Both bounds from the moments of r₁₂: masses 5 and 1 with the repulsion 1/(3r)

In the 3D continuum, two particles around a fixed centre have, in scaled units,
H = p₁²/10 + p₂²/2 − 1/r₁ − 1/r₂ + V, with V = 1/(3r₁₂).
Bound the lowest energy E.

Final and intermediate bounds are rounded outwards (lower ones down, upper ones up), with their terms rounded in the safe direction and Δ down. Gaps come from the printed bounds.

1. The bare state. Without V the ground state is φ = exp(−5r₁ − r₂), at −3, and the next level is 3/8 higher. That alone gives E ≥ −3. Convolving the two clouds gives u = r₁₂ the density −(625u/1728 − 625u²/144)e^(−2u) + (625u/1728 + 125u²/144)e^(−10u), so
⟨1/u⟩ = 205/216, ⟨u⟩ = 3323/2160, ⟨u²⟩ = 3.12, ⟨u³⟩ = 28321/3600, ⟨u⁴⟩ = 23.736, ⟨u⁵⟩ ≈ 83.4148.

2. Lower bounds. For any f(u), write ⟨f⟩φ as fφ plus a part orthogonal to φ. A state's overlap with the first is limited by its ⟨V⟩, and with the second by its excitation energy, through Cauchy–Schwarz. So E ≥ −3 + Δ whenever 0 < Δ < 3/8 and ⟨f⟩²/Δ ≥ ⟨f²/V⟩ + Var f/(3/8 − Δ).
f = 1 is Bazley's choice: ⟨1/V⟩ ≤ 4.6153 allows Δ = 0.2166, so E ≥ −2.7834.
f = 1 − 0.15u: f² = 1 − 0.3u + 0.0225u², ⟨f⟩ ≥ 0.76923, ⟨f²/V⟩ ≤ 2.3383 and Var f ≤ 0.01695. As 0.76923²/0.2401 ≥ 2.3383 + 0.01695/(3/8 − 0.2401), E ≥ −2.7599.
f = 1 − 0.25u + 0.025u²: f² = 1 − 0.5u + 0.1125u² − 0.0125u³ + 0.000625u⁴, ⟨f⟩ ≥ 0.69339, ⟨f²/V⟩ ≤ 1.8567 and Var f ≤ 0.01750. As 0.69339²/0.2418 ≥ 1.8567 + 0.01750/(3/8 − 0.2418), E ≥ −2.7582.

3. Upper bounds. The trial state g(u)φ lies ⟨0.6g′² + Vg²⟩/⟨g²⟩ above −3.
g = 1: E ≤ −3 + 0.31636 ≤ −2.6836.
g = 1 + 0.4u: g² = 1 + 0.8u + 0.16u² and g′² = 0.16, so E ≤ −3 + (0.096 + 0.66508)/2.7299 ≤ −2.7212.
g = 1 + 0.2u + 0.06u²: g² = 1 + 0.4u + 0.16u² + 0.024u³ + 0.0036u⁴ and g′² = 0.04 + 0.048u + 0.0144u², so E ≤ −3 + (0.09527 + 0.56615)/2.3888 ≤ −2.7231.

Result: −2.7582 ≤ E ≤ −2.7231. Relative to the trial energy's rise above step 1, 0.2769, the gaps are 21.8% (constant f), 13.3% (linear f) and 12.7% (quadratic f). A large basis gives −2.7296 (uncertified), 0.0286 above the lower bound and 0.0065 below the upper.